Anticommuting sets for a compass model in a field on an open chain of four sites

Each site has a spin ½ with Pauli matrices X, Y, Z, and a string is a product of these. Enclose the lowest eigenvalue E₀ of
  (a) H = −2Z₁Z₂ − 2X₂X₃ − 2Z₃Z₄ − Y₁ − 2Y₂ − 2Y₃ − Y₄
  (b) H = −Z₁Z₂ − X₂X₃ − Z₃Z₄ − Y₁ − Y₂ − Y₃ − Y₄
  (c) H = −2X₁X₂ − Z₂Z₃ − 2X₃X₄ − Y₁ − Y₂ − Y₃ − Y₄

Bounds are rounded outwards (lower ones down, upper ones up). Percentages come from the rounded numbers as printed.

(a) Giving each term its own lowest eigenvalue, E₀ ≥ −12. These terms anticommute:
  Z₁Z₂ with X₂X₃, Y₁, Y₂
  X₂X₃ with Z₃Z₄, Y₂, Y₃
  Z₃Z₄ with Y₃, Y₄
A sum Σ aP of mutually anticommuting strings squares to Σ a², so it is at least −√(Σ a²). Splitting the terms into such groups,
  −2Z₁Z₂ − 2Y₂ ≥ −√(4 + 4) = −2√2
  −2X₂X₃ − 2Y₃ − 2Z₃Z₄ ≥ −√(4 + 4 + 4) = −2√3
  −Y₁ − Y₄ ≥ −2 (term by term)
and E₀ ≥ −2 − 2√2 − 2√3 ≥ −8.2926.

Putting a = ⟨P⟩ gives Σ⟨P⟩² ≤ 1 on any such set. These inequalities can be added with weights, even where the sets overlap. The weighted sets
  1 × {Z₁Z₂, Y₁}
  2 × {Z₁Z₂, X₂X₃, Y₂}
  2 × {X₂X₃, Z₃Z₄, Y₃}
  1 × {Z₃Z₄, Y₄}
add up to 3⟨Z₁Z₂⟩² + 4⟨X₂X₃⟩² + 3⟨Z₃Z₄⟩² + ⟨Y₁⟩² + 2⟨Y₂⟩² + 2⟨Y₃⟩² + ⟨Y₄⟩² ≤ 6. By Cauchy–Schwarz, with each squared coupling divided by its coefficient in that sum,
  ⟨H⟩² ≤ 6·(4/3 + 4/4 + 4/3 + 1 + 4/2 + 4/2 + 1) = 58,
so E₀ ≥ −√58 ≥ −7.6158.

For an upper bound, start from the state with Y₁ = Y₂ = Y₃ = Y₄ = 1. With c = cos θ and s = sin θ, U = exp(iθG/2) has U†PU = cP + i·sPG if P anticommutes with G. Apply U in turn for
  G = X₃Z₄, c₁ = 4/5, s₁ = −3/5
  G = X₁Z₂, c₂ = 4/5, s₂ = −3/5
  G = X₂Z₃, c₃ = 12/13, s₃ = 5/13
Only products of the fixed strings have nonzero means in the starting state, so ⟨Z₁Z₂⟩ = −s₂c₃ = 36/65, ⟨X₂X₃⟩ = c₁s₃ = 4/13, ⟨Z₃Z₄⟩ = −s₁ = 3/5, ⟨Y₁⟩ = c₂ = 4/5, ⟨Y₂⟩ = c₂c₃ = 48/65, ⟨Y₃⟩ = c₁c₃ = 48/65, ⟨Y₄⟩ = c₁ = 4/5. This gives ⟨H⟩ = −2·(36/65) − 2·(4/13) − 2·(3/5) − 4/5 − 2·(48/65) − 2·(48/65) − 4/5 = −486/65 ≤ −7.4769.

Hence −7.6158 ≤ E₀ ≤ −7.4769, a gap of 1.9% of the trial energy's depth below the spectrum's mean (at 0). Numerically (uncertified) E₀ ≈ −7.5726, so the upper bound has 69% of the slack. In the numerical ground state the sets have Σ⟨P⟩² ≈ 0.98, 1.00, 1.00, 0.98. Equality in the bound would need, among other things, ⟨X₂X₃⟩ ≈ 0.39, where that state has 0.35.

(b) Term by term, E₀ ≥ −7. Grouping the terms,
  −Z₁Z₂ − Y₂ ≥ −√(1 + 1) = −√2
  −X₂X₃ − Y₃ − Z₃Z₄ ≥ −√(1 + 1 + 1) = −√3
  −Y₁ − Y₄ ≥ −2 (term by term)
and E₀ ≥ −2 − √2 − √3 ≥ −5.1463.

The weighted sets
  1 × {Z₁Z₂, Y₁}
  1 × {Z₁Z₂, X₂X₃, Y₂}
  1 × {X₂X₃, Z₃Z₄, Y₃}
  1 × {Z₃Z₄, Y₄}
add up to 2⟨Z₁Z₂⟩² + 2⟨X₂X₃⟩² + 2⟨Z₃Z₄⟩² + ⟨Y₁⟩² + ⟨Y₂⟩² + ⟨Y₃⟩² + ⟨Y₄⟩² ≤ 4. By Cauchy–Schwarz,
  ⟨H⟩² ≤ 4·(1/2 + 1/2 + 1/2 + 1 + 1 + 1 + 1) = 22,
so E₀ ≥ −√22 ≥ −4.6905.

For an upper bound, start from the state with Y₁ = Y₂ = Y₃ = Y₄ = 1. Apply U in turn for
  G = X₂Z₃, c₁ = 15/17, s₁ = 8/17
  G = X₁Z₂, c₂ = 12/13, s₂ = −5/13
  G = Z₃X₄, c₃ = 12/13, s₃ = −5/13
Then ⟨Z₁Z₂⟩ = −s₂ = 5/13, ⟨X₂X₃⟩ = s₁c₂c₃ = 1152/2873, ⟨Z₃Z₄⟩ = −s₃ = 5/13, ⟨Y₁⟩ = c₂ = 12/13, ⟨Y₂⟩ = c₁c₂ = 180/221, ⟨Y₃⟩ = c₁c₃ = 180/221, ⟨Y₄⟩ = c₃ = 12/13. This gives ⟨H⟩ = −5/13 − 1152/2873 − 5/13 − 12/13 − 180/221 − 180/221 − 12/13 ≤ −4.6453.

Hence −4.6905 ≤ E₀ ≤ −4.6453, a gap of 0.97% of the trial energy's depth below the spectrum's mean (at 0). Numerically E₀ ≈ −4.6659, so the lower bound has 54% of the slack. In the ground state the sets have Σ⟨P⟩² ≈ 0.99, 0.99, 0.99, 0.99. Equality in the bound would need, among other things, ⟨X₂X₃⟩ ≈ 0.43, ⟨Y₂⟩ ≈ 0.85 and ⟨Y₃⟩ ≈ 0.85, where that state has 0.37, 0.83 and 0.83.

(c) Term by term, E₀ ≥ −9. These terms anticommute:
  X₁X₂ with Z₂Z₃, Y₁, Y₂
  Z₂Z₃ with X₃X₄, Y₂, Y₃
  X₃X₄ with Y₃, Y₄
Grouping the terms,
  −2X₁X₂ − Y₂ ≥ −√(4 + 1) = −√5
  −Z₂Z₃ − Y₃ − 2X₃X₄ ≥ −√(1 + 1 + 4) = −√6
  −Y₁ − Y₄ ≥ −2 (term by term)
and E₀ ≥ −2 − √5 − √6 ≥ −6.6856.

The weighted sets
  1 × {X₁X₂, Y₁}
  1 × {X₁X₂, Z₂Z₃, Y₂}
  1 × {Z₂Z₃, X₃X₄, Y₃}
  1 × {X₃X₄, Y₄}
add up to 2⟨X₁X₂⟩² + 2⟨Z₂Z₃⟩² + 2⟨X₃X₄⟩² + ⟨Y₁⟩² + ⟨Y₂⟩² + ⟨Y₃⟩² + ⟨Y₄⟩² ≤ 4. By Cauchy–Schwarz,
  ⟨H⟩² ≤ 4·(4/2 + 1/2 + 4/2 + 1 + 1 + 1 + 1) = 34,
so E₀ ≥ −√34 ≥ −5.8310.

For an upper bound, start from the state with Y₁ = Y₂ = Y₃ = Y₄ = 1. Apply U in turn for
  G = X₃Z₄, c₁ = 21/29, s₁ = 20/29
  G = X₁Z₂, c₂ = 21/29, s₂ = 20/29
  G = X₂Z₃, c₃ = 24/25, s₃ = −7/25
Then ⟨X₁X₂⟩ = s₂ = 20/29, ⟨Z₂Z₃⟩ = −c₂s₃ = 147/725, ⟨X₃X₄⟩ = s₁c₃ = 96/145, ⟨Y₁⟩ = c₂ = 21/29, ⟨Y₂⟩ = c₂c₃ = 504/725, ⟨Y₃⟩ = c₁c₃ = 504/725, ⟨Y₄⟩ = c₁ = 21/29. This gives ⟨H⟩ = −2·(20/29) − 147/725 − 2·(96/145) − 21/29 − 504/725 − 504/725 − 21/29 = −833/145 ≤ −5.7448.

Hence −5.8310 ≤ E₀ ≤ −5.7448, a gap of 1.5% of the trial energy's depth below the spectrum's mean (at 0). Numerically E₀ ≈ −5.7873, so the lower bound has 51% of the slack. In the ground state the sets have Σ⟨P⟩² ≈ 0.99, 0.99, 0.99, 0.99. Equality in the bound would need, among other things, ⟨Z₂Z₃⟩ ≈ 0.34, where that state has 0.26.